Quantum Max Cut on a graph with 10 vertices and 17 edges

On 10 qubits, hᵢⱼ = (1 − SWAPᵢⱼ)/2 projects on a singlet. Bound the top eigenvalue λ of Σ hᵢⱼ over the 17 edges 1–2, 1–4, 1–7, 2–3, 2–4, 3–4, 3–5, 4–5, 4–10, 5–6, 6–7, 6–8, 6–9, 6–10, 7–8, 8–9, 9–10.

Bounds are rounded outwards (lower ones down, upper ones up). Percentages come from the printed bounds, and the share of λ that the matching achieves is rounded down.

Any state's score bounds λ from below. A maximum cut, {1,3,6,8,10} | {2,4,5,7,9}, misses 2–4, 4–5, 6–8, 6–10, and scores 13/2 as a product state. Singlets on the matching 1–2, 3–5, 4–10, 6–9, 7–8 leave 1/4 on the other edges, and score 5 + 12/4 = 8.

From above, a star of d edges has Σh ≤ (d+1)/2, so the positive parts of 2⟨h⟩ − 1 form a fractional matching. Its dual, yᵢ + yⱼ ≥ 1 with y = 1/2 on every vertex, gives λ ≤ (17 + 5)/2 = 11.

Squares of Hermitian operators are nonnegative, and expand by h² = h and {hᵢⱼ, hᵢₖ} = (hᵢⱼ + hᵢₖ − hⱼₖ)/2. Images are under (1 7)(2 8)(3 9)(4 6)(5 10).
  (2 − (h₁,₂ + h₁,₄ + h₁,₇))² = 4 − 2(h₁,₂ + h₁,₄ + h₁,₇) − 0.5(h₂,₄ + h₂,₇ + h₄,₇), weight 79, 2 images
  (9 − 5h₁,₂ − 6h₂,₃ − 4h₂,₄)² = 81 − 40h₁,₂ − 45h₂,₃ − 34h₂,₄ − 15h₁,₃ − 10h₁,₄ − 12h₃,₄, weight 3, 2 images
  (6 − 4h₂,₃ − 3(h₃,₄ + h₃,₅))² = 36 − 20h₂,₃ − 16.5(h₃,₄ + h₃,₅) − 6(h₂,₄ + h₂,₅) − 4.5h₄,₅, weight 8, 2 images
  (6 − 2(h₁,₄ + h₂,₄ + h₃,₄ + h₄,₅) − 3h₄,₁₀)² = 36 − 11(h₁,₄ + h₂,₄ + h₃,₄ + h₄,₅) − 15h₄,₁₀ − 2(h₁,₂ + h₁,₃ + h₁,₅ + h₂,₃ + h₂,₅ + h₃,₅) − 3(h₁,₁₀ + h₂,₁₀ + h₃,₁₀ + h₅,₁₀), weight 10, 2 images
  (2 − (h₃,₅ + h₄,₅ + h₅,₆))² = 4 − 2(h₃,₅ + h₄,₅ + h₅,₆) − 0.5(h₃,₄ + h₃,₆ + h₄,₆), weight 83, 2 images
  (3 − 2(h₁,₂ + h₁,₄ + h₂,₄))² = 9 − 6(h₁,₂ + h₁,₄ + h₂,₄), weight 3, 2 images
The weighted sum is ≥ 0, with constant 2×79×4 + 2×3×81 + 2×8×36 + 2×10×36 + 2×83×4 + 2×3×9 = 3132. Dropping non-edges, each coefficient of −h should reach 316:
  1–2, 7–8: 79×2 + 3×40 + 10×2 + 3×6 = 316
  1–4, 6–7: 79×2 + 3×10 + 10×11 + 3×6 = 316
  1–7: 2×79×2 = 316
  2–3, 8–9: 3×45 + 8×20 + 10×2 = 315, short by 1 each
  2–4, 6–8: 79×0.5 + 3×34 + 8×6 + 10×11 + 3×6 = 317.5
  3–4, 6–9: 3×12 + 8×16.5 + 10×11 + 83×0.5 = 319.5
  3–5, 9–10: 8×16.5 + 10×2 + 83×2 = 318
  4–5, 6–10: 8×4.5 + 10×11 + 83×2 = 312, short by 4 each
  4–10, 5–6: 10×15 + 83×2 = 316
Since h ≤ 1, λ ≤ (3132 + 10)/316 < 9.9431.

Diagonalization certifies 9.13101 ≤ λ ≤ 9.13102. Measured from the lower end, the stars are 20% off and these squares 8.9%. At level k of a hierarchy, a semidefinite program finds the best sum of squares of degree-k polynomials in Paulis or swaps:
  Pauli level 1 (25 moments): λ ≤ 12.2613, 34% off
  swap level 1 (355 moments): λ ≤ 9.3187, 2.1% off
  Pauli level 2 (355 moments, 0.2 s): λ ≤ 9.1816, 0.55% off
  swap level 1 plus products of two edges (1426 moments, 3 s): λ ≤ 9.13102, <0.001% off

Uncertified ⟨h⟩ at swap level 1 (in brackets, the top eigenstate), for one edge of each symmetry class: 0.58 (0.53) on 1–2, 0.43 (0.37) on 1–4, 0.77 (0.81) on 1–7, 0.79 (0.83) on 2–3, 0.35 (0.36) on 2–4, 0.25 (0.20) on 3–4, 0.59 (0.55) on 3–5, 0.54 (0.57) on 4–5, 0.72 (0.74) on 4–10.

Total spin 5 scores 0. For each lower total spin S, the top eigenvalue, and its bound from swap level 1 with ⟨hS²⟩ = S(S+1)⟨h⟩ imposed:
  S = 4, irrep [9,1], dimension 10 − 1 = 9: x/2 ≈ 3.273, where x⁴ − 16x³ + 90x² − 210x + 170 = 0; bound 3.279
  S = 3, irrep [8,2], dimension 45 − 10 = 35: 6.048; bound 6.099
  S = 2, irrep [7,3], dimension 120 − 45 = 75: 7.491; bound 7.778
  S = 1, irrep [6,4], dimension 210 − 120 = 90: 8.629; bound 8.896
  S = 0, irrep [5,5], dimension 252 − 210 = 42: 9.131; bound 9.300
Only S = 0 has a bound reaching λ.

By the printed squares alone, the matching achieves 8/9.9431 ≥ 80.4% of λ.